A correlation in the repulsive lattice gas on a three-dimensional net with coordination 5 and 6

The infinite net has sites A, B, C and D in each cell (x,y,z). The bonds are A–A(0,0,1), A–B, A–B(1,0,0), A–C(0,−1,0), B–B(0,0,1), B–D, B–D(0,0,−1), C–C(0,0,1), C–D, C–D(1,0,−1), D–D(0,0,1) and their translates, where a bare letter means cell 0. Each site holds n = 0 or 1 particles. The Boltzmann weight has a factor (2/5)^(nᵢnⱼ) for each bond and (3/2)^nᵢ for each site. Bound ⟨nᵢnⱼ⟩ on sites B and D(0,0,−1), averaged over the lattice's symmetries, in any periodic Gibbs state.

Bounds are rounded outwards (lower ones down, upper ones up), and the gaps between them come from the printed numbers.

Averaging over lattice symmetries keeps a state Gibbs. In a Gibbs state any finite set of free sites has Boltzmann probabilities given its boundary (the Dobrushin–Lanford–Ruelle equations), but the boundary's distribution is unknown. So any quantity's average lies between its least and greatest conditional mean, and terms that average to zero by symmetry may be added to it first. The tables give these conditional means, with one boundary state for each distinct row of means, and in each ⟨X⟩ is the wanted average.

Let site 0 = B be free, with the boundary 1 = A, 2 = A(−1,0,0), 3 = B(0,0,1), 4 = B(0,0,−1), 5 = D, 6 = D(0,0,−1). Take X = (n₀n₅ + n₀n₆)/2, Y = (n₃ + n₄)/2 and V = (n₅ + n₆)/2. By symmetry ⟨Y⟩ = ⟨V⟩.
boundary | odds 0:1 | X | Y | V | X + (1/8)(Y − V)
000000 | 2:3 | 0 | 0 | 0 | 0
000001 | 5:3 | 3/16 | 0 | 1/2 | 1/8
000011 | 25:6 | 6/31 | 0 | 1 | 0.069
000100 | 5:3 | 0 | 1/2 | 0 | 0.063
000101 | 25:6 | 3/31 | 1/2 | 1/2 | 0.097
000111 | 125:12 | 12/137 | 1/2 | 1 | 0.025
001100 | 25:6 | 0 | 1 | 0 | 1/8
001101 | 125:12 | 6/137 | 1 | 1/2 | 0.106
001111 | 625:24 | 24/649 | 1 | 1 | 0.037
010001 | 25:6 | 3/31 | 0 | 1/2 | 0.034
010011 | 125:12 | 12/137 | 0 | 1 | −0.037
010101 | 125:12 | 6/137 | 1/2 | 1/2 | 0.044
010111 | 625:24 | 24/649 | 1/2 | 1 | −0.026
011101 | 625:24 | 12/649 | 1 | 1/2 | 0.081
011111 | 3125:48 | 48/3173 | 1 | 1 | 0.015
110001 | 125:12 | 6/137 | 0 | 1/2 | −0.019
110011 | 625:24 | 24/649 | 0 | 1 | −0.088
110101 | 625:24 | 12/649 | 1/2 | 1/2 | 0.018
110111 | 3125:48 | 48/3173 | 1/2 | 1 | −0.047
111101 | 3125:48 | 24/3173 | 1 | 1/2 | 0.070
111111 | 15625:96 | 0.006 | 1 | 1 | 0.006
X is least at 000000, 000100 and 001100, so ⟨X⟩ ≥ 0. X + (1/8)(Y − V) is greatest at 000001 and 001100, so ⟨X⟩ ≤ 1/8.

Using every such identity gives a linear program for the boundary states' probabilities. Each row below adds one set of free sites, which replaces any that it contains. Gaps are relative to |⟨nᵢnⱼ⟩|, which is 0.0515 at the last row's midpoint.
region added | unknowns | ⟨nᵢnⱼ⟩ ≥ | ⟨nᵢnⱼ⟩ ≤ | gap | time
each single site | 56 | 0.020 | 0.085 | 126% | 0.03 s
D(0,0,−1), B | 156 | 0.035 | 0.084 | 95% | 0.05 s
C(0,−1,0), A | 212 | 0.036 | 0.081 | 87% | 0.05 s
A, A(0,0,1) | 348 | 0.038 | 0.074 | 70% | 0.1 s
B, D, B(0,0,1) | 740 | 0.041 | 0.063 | 43% | 0.6 s
C(0,−1,0), A, A(0,0,1) | 1,552 | 0.041 | 0.062 | 41% | 5 s
C(0,−1,0), A, C(0,−1,1), A(0,0,1) | 1,600 | 0.041 | 0.062 | 41% | 3 s

In row 4, the range is [9×10⁻⁵, 0.184] from one region and its own symmetries alone, [0.023, 0.123] with identities between single sites and [0.036, 0.074] with those between pairs. The largest shifts, in total variation, that each neighbour alone can cause in a site's distribution sum to as much as 6×9/40 = 1.35, so Dobrushin's criterion does not apply. With the weight (2/5)^(nᵢnⱼ) changed to w^(nᵢnⱼ), row 4 gives [0.008, 0.038] at w = 1/6, [0.016, 0.051] at w = 1/4, [0.089, 0.114] at w = 3/5 and [0.156, 0.168] at w = 3/4.